The occupation of 3π in triplet AlN from density matrices under an energy cap

AlN has a bond of 1.79 Å, with z pointing from Al to N. Ĥ is the Coulomb Hamiltonian of 8 electrons (12 more are frozen) in 8 orbitals: 5σ² 2π³ 6σ² 7σ¹ of Hartree–Fock (ROHF) in cc-pVTZ, and the 3 virtual combinations closest to the STO-3G space. Its rounded integrals define a finite-basis problem, not the continuum one. Energies are in mEh, with totals counted from E(ROHF) = −296.290 Eh. The spin-averaged Fock levels are 5σ −974 (86% on N), 2π −402/−179, 6σ −372 (92% on Al), 7σ −200 (87% on N), 3π 277/279 and 8σ 559 (80% on Al). Percentages are uncertified weights of orbitals on atoms and, below, of vectors in excitations i → a of the ROHF determinant (only the largest are listed).

ψ is the lowest of 592 ³B₂ states (in C₂v), and A is the occupation of 3π, the number of electrons in that shell. Operators are projected on these states. Enclose ⟨A⟩ in ψ by semidefinite programs over the 352 elements of the spin-averaged one- and two-electron density matrices, given the electron number N, the spin S and an upper bound U on the energy. Only the mean of S² is imposed, which is weaker than working in the state of largest S_z. Bounds are rounded outwards. Widths are taken from the printed bounds; other table entries, intermediate steps and diagnostics use unrounded values.

The one-electron matrix of A has the rounded eigenvalues 0 (×6), 1 (×2). Filling the unrounded ones from either end with 5 up spins and 3 down spins gives A₋ = 0 ≤ A ≤ A₊ = 4. Every state has ⟨O†O⟩ ≥ 0 for O ~ aa (D), a†a† (Q) and a†a (G), and ⟨O†O + OO†⟩ ≥ 0 for aaa (T1) and a†aa (T2). For O ~ a†a that keep its spin and spatial symmetry, the eigenstate ψ also obeys 8 Brillouin equations ⟨[Ĥ, O]⟩ = 0 (B) and, being the lowest, stability, ⟨[O†, [Ĥ, O]]⟩ ≥ 0 (St). So ⟨A⟩ lies between the extremes of A over all density matrices that pass these tests and have ⟨Ĥ⟩ ≤ U; no gap is needed. With U = −40.10, from full CI, verified dual solutions give these intervals, whose widths are in units of 0.0682, the distance from ROHF's 0 to the uncertified true 0.0682:
conditions | largest block | seconds | energy ≥ | ⟨A⟩ | width
D and occupations ≤ 2 | 16 | 0.20 | −2521 | [A₋, A₊] | 59
DQ | 16 | 0.23 | −1248 | [A₋, 2.93] | 43
DQG | 24 | 0.56 | −72 | [0.00, 0.38] | 5.6
DQG + B | 24 | 0.56 | −72 | [0.00, 0.36] | 5.3
DQG + T1 + T2 | 160 | 15 | −52 | [0.01, 0.23] | 3.2
DQG + T1 + T2 + B | 160 | 15 | −52 | [0.01, 0.22] | 3.1

B removes 5.3% of the DQG width. It cannot raise the energy bound, since the relaxed set is closed under orbital rotations. T1 and T2 take the distance from that bound to U from 31.9 to 11.9, for which a square-root law predicts a width of 0.38×√(11.9/31.9) ≈ 0.23; it is 0.22. Keeping occupations between 0 and 2, DQG + B gives [0.00, 0.47] without D, [A₋, 0.60] without Q and [A₋, 2.86] without G.

On states of this N and S, with the squares O†O sorted by O's spin, the DQG certificates read, with rounded multipliers, A − 0.00 ⪰ 0.000413(U − Ĥ) + squares, whose mean in ψ includes 33% from triplet G, 30% from singlet G and 16% from triplet D; and 0.38 − A ⪰ 0.00546(U − Ĥ) + squares, whose mean in ψ includes 54% from singlet G, 19% from triplet G and 15% from singlet D. DQG's extreme one-electron density matrices (uncertified) differ most in:
element | at the minimum | in ψ | at the maximum
7σ | 1.830 | 1.044 | 1.205
6σ | 1.987 | 1.915 | 1.695
2π (one orbital) | 1.013 | 0.994 | 1.300
2π–3π | 0.004 | 0.039 | 0.279
The minimum has |⟨[Ĥ, O]⟩| = 18 for the rotation of 2π into 3π, and a violated doublet T2 condition, led by a†(8σ) a(8σ) a(7σ). The maximum has |⟨[Ĥ, O]⟩| = 100 for the rotation of 2π into 3π, and a violated doublet T2 condition, led by a†(2π) a(2π) a(3π).

Looser caps give these intervals, beside the extremes over genuine states under the same cap:
cap U | all ³B₂ states (uncertified) | DQG | DQG + B | DQG + B + St
none | – | [A₋, A₊] | [A₋, 4.00] | [A₋, 3.83]
0 (ROHF) | [0.00, 0.33] | [A₋, 0.57] | [A₋, 0.54] | [A₋, 0.54]
−38.0 (CISD) | [0.036, 0.112] | [0.00, 0.39] | [0.00, 0.37] | [0.00, 0.37]
−40.10 (full CI) | [0.0654, 0.0710] | [0.00, 0.38] | [0.00, 0.36] | [0.00, 0.36]